Testing twelve moments of five fermion modes

The c are fermion operators, and n = c†c. Does any state have these means?
  (a) ⟨n₁⟩ = 0.16, ⟨n₃⟩ = 0.8, ⟨n₄⟩ = 0.72, ⟨n₅⟩ = 0.56, ⟨n₁n₃⟩ = 0.12, ⟨n₁n₅⟩ = 0.08, ⟨n₂n₄⟩ = 0.52, ⟨c†₁c₃⟩ = −0.08, ⟨n₁c†₂c₄⟩ = 0.04, ⟨n₅c†₁c₃⟩ = −0.08, ⟨n₅c†₂c₄⟩ = 0.16, ⟨c†₁c†₄c₃c₂⟩ = 0
  (b) ⟨n₁⟩ = 0.65, ⟨n₃⟩ = 0.75, ⟨n₄⟩ = 0.4, ⟨n₅⟩ = 0.7, ⟨n₁n₃⟩ = 0.45, ⟨n₁n₅⟩ = 0.4, ⟨n₂n₄⟩ = 0.1, ⟨c†₁c₃⟩ = 0.1, ⟨n₁c†₂c₄⟩ = 0.1, ⟨n₅c†₁c₃⟩ = 0.1, ⟨n₅c†₂c₄⟩ = −0.1, ⟨c†₁c†₄c₃c₂⟩ = 0.2
  (c) ⟨n₁⟩ = 0.56, ⟨n₃⟩ = 0.54, ⟨n₄⟩ = 0.74, ⟨n₅⟩ = 0.56, ⟨n₁n₃⟩ = 0.28, ⟨n₁n₅⟩ = 0.12, ⟨n₂n₄⟩ = 0.36, ⟨c†₁c₃⟩ = −0.02, ⟨n₁c†₂c₄⟩ = 0.16, ⟨n₅c†₁c₃⟩ = −0.02, ⟨n₅c†₂c₄⟩ = −0.08, ⟨c†₁c†₄c₃c₂⟩ = 0.04
  (d) ⟨n₁⟩ = 0.16, ⟨n₃⟩ = 0.74, ⟨n₄⟩ = 0.28, ⟨n₅⟩ = 0.6, ⟨n₁n₃⟩ = 0.08, ⟨n₁n₅⟩ = 0.12, ⟨n₂n₄⟩ = 0.18, ⟨c†₁c₃⟩ = 0.04, ⟨n₁c†₂c₄⟩ = −0.08, ⟨n₅c†₁c₃⟩ = 0.16, ⟨n₅c†₂c₄⟩ = 0.16, ⟨c†₁c†₄c₃c₂⟩ = −0.02

(a) For A = x₁·n₁ + x₂·c†₁c₃ + x₃·c†₂c₄ + x₄·n₅ with real x, every state has ⟨A†A⟩ = xᵀMx ≥ 0 (the G condition). Here Mᵢⱼ is the real part of ⟨Oᵢ†Oⱼ⟩, for the operators O in A. The given means are real, so the adjoint of each operator has the same mean:
  M₁₁ = ⟨n₁⟩; M₁₂ = ⟨c†₁c₃⟩; M₁₃ = ⟨n₁c†₂c₄⟩; M₁₄ = ⟨n₁n₅⟩
  M₂₂ = ⟨n₃⟩ − ⟨n₁n₃⟩; M₂₃ = −⟨c†₁c†₄c₃c₂⟩; M₂₄ = ⟨n₅c†₁c₃⟩
  M₃₃ = ⟨n₄⟩ − ⟨n₂n₄⟩; M₃₄ = ⟨n₅c†₂c₄⟩
  M₄₄ = ⟨n₅⟩
With the given numbers, M = [[0.16, −0.08, 0.04, 0.08], [−0.08, 0.68, 0, −0.08], [0.04, 0, 0.2, 0.16], [0.08, −0.08, 0.16, 0.56]]. No principal 2 × 2 minor is negative. Completing squares,
  25xᵀMx = (1/5)(x₁ + 5x₃ + 4x₄)² + (1/17)(−2x₁ + 17x₂ − 2x₄)² + (1/25755)(303x₁ + 82x₄)² + (3122/303)x₄².

No square has a negative coefficient, which proves nothing by itself. But the means are those of −|11100⟩ + |11001⟩ + |10110⟩ + |10101⟩ + 3|01110⟩ + 2|01101⟩ − 2|01011⟩ − 2|00111⟩ (created in the order of the modes), of squared norm 25.

(b) With the given numbers, M = [[0.65, 0.1, 0.1, 0.4], [0.1, 0.3, −0.2, 0.1], [0.1, −0.2, 0.3, −0.1], [0.4, 0.1, −0.1, 0.7]]. Completing squares,
  20xᵀMx = (2/3)(x₁ + 3x₂ − 2x₃ + x₄)² + (2/15)(5x₁ + 5x₃ − x₄)² + (1/9)(9x₁ + 8x₄)² + (274/45)x₄².

The means pass, and are those of −2|11100⟩ + |10110⟩ + 2|10101⟩ + 2|10011⟩ − |01110⟩ + 2|01101⟩ + |01011⟩ + |00111⟩, of squared norm 20.

(c) With the given numbers, M = [[0.56, −0.02, 0.16, 0.12], [−0.02, 0.26, −0.04, −0.02], [0.16, −0.04, 0.38, −0.08], [0.12, −0.02, −0.08, 0.56]]. Completing squares,
  50xᵀMx = (1/13)(−x₁ + 13x₂ − 2x₃ − x₄)² + (1/351)(34x₁ + 81x₃ − 18x₄)² + (1/243)(23x₁ + 81x₄)² + (5456/243)x₁².

The means pass, and are those of −2|11100⟩ + 3|11010⟩ + 2|11001⟩ + 3|10110⟩ − |10101⟩ + |10011⟩ + 2|01101⟩ + 3|01011⟩ + 3|00111⟩, of squared norm 50.

(d) With the given numbers, M = [[0.16, 0.04, −0.08, 0.12], [0.04, 0.66, 0.02, 0.16], [−0.08, 0.02, 0.1, 0.16], [0.12, 0.16, 0.16, 0.6]]. Completing squares,
  50xᵀMx = (1/2)(4x₁ + x₂ − 2x₃ + 3x₄)² + (1/3)(2x₂ + 3x₃ + 11x₄)² + (1/1122)(187x₂ − 5x₄)² − (2778/187)x₄².

The squared forms are independent, so a negative coefficient makes xᵀMx negative for some x, and no state has these means. For example, A = n₁ − n₅ + 2c†₂c₄ demands ⟨n₁⟩ + 4⟨n₄⟩ + ⟨n₅⟩ − 2⟨n₁n₅⟩ − 4⟨n₂n₄⟩ + 4⟨n₁c†₂c₄⟩ − 4⟨n₅c†₂c₄⟩ ≥ 0, but 0.16 + 4·0.28 + 0.6 − 2·0.12 − 4·0.18 + 4·(−0.08) − 4·0.16 = −0.04.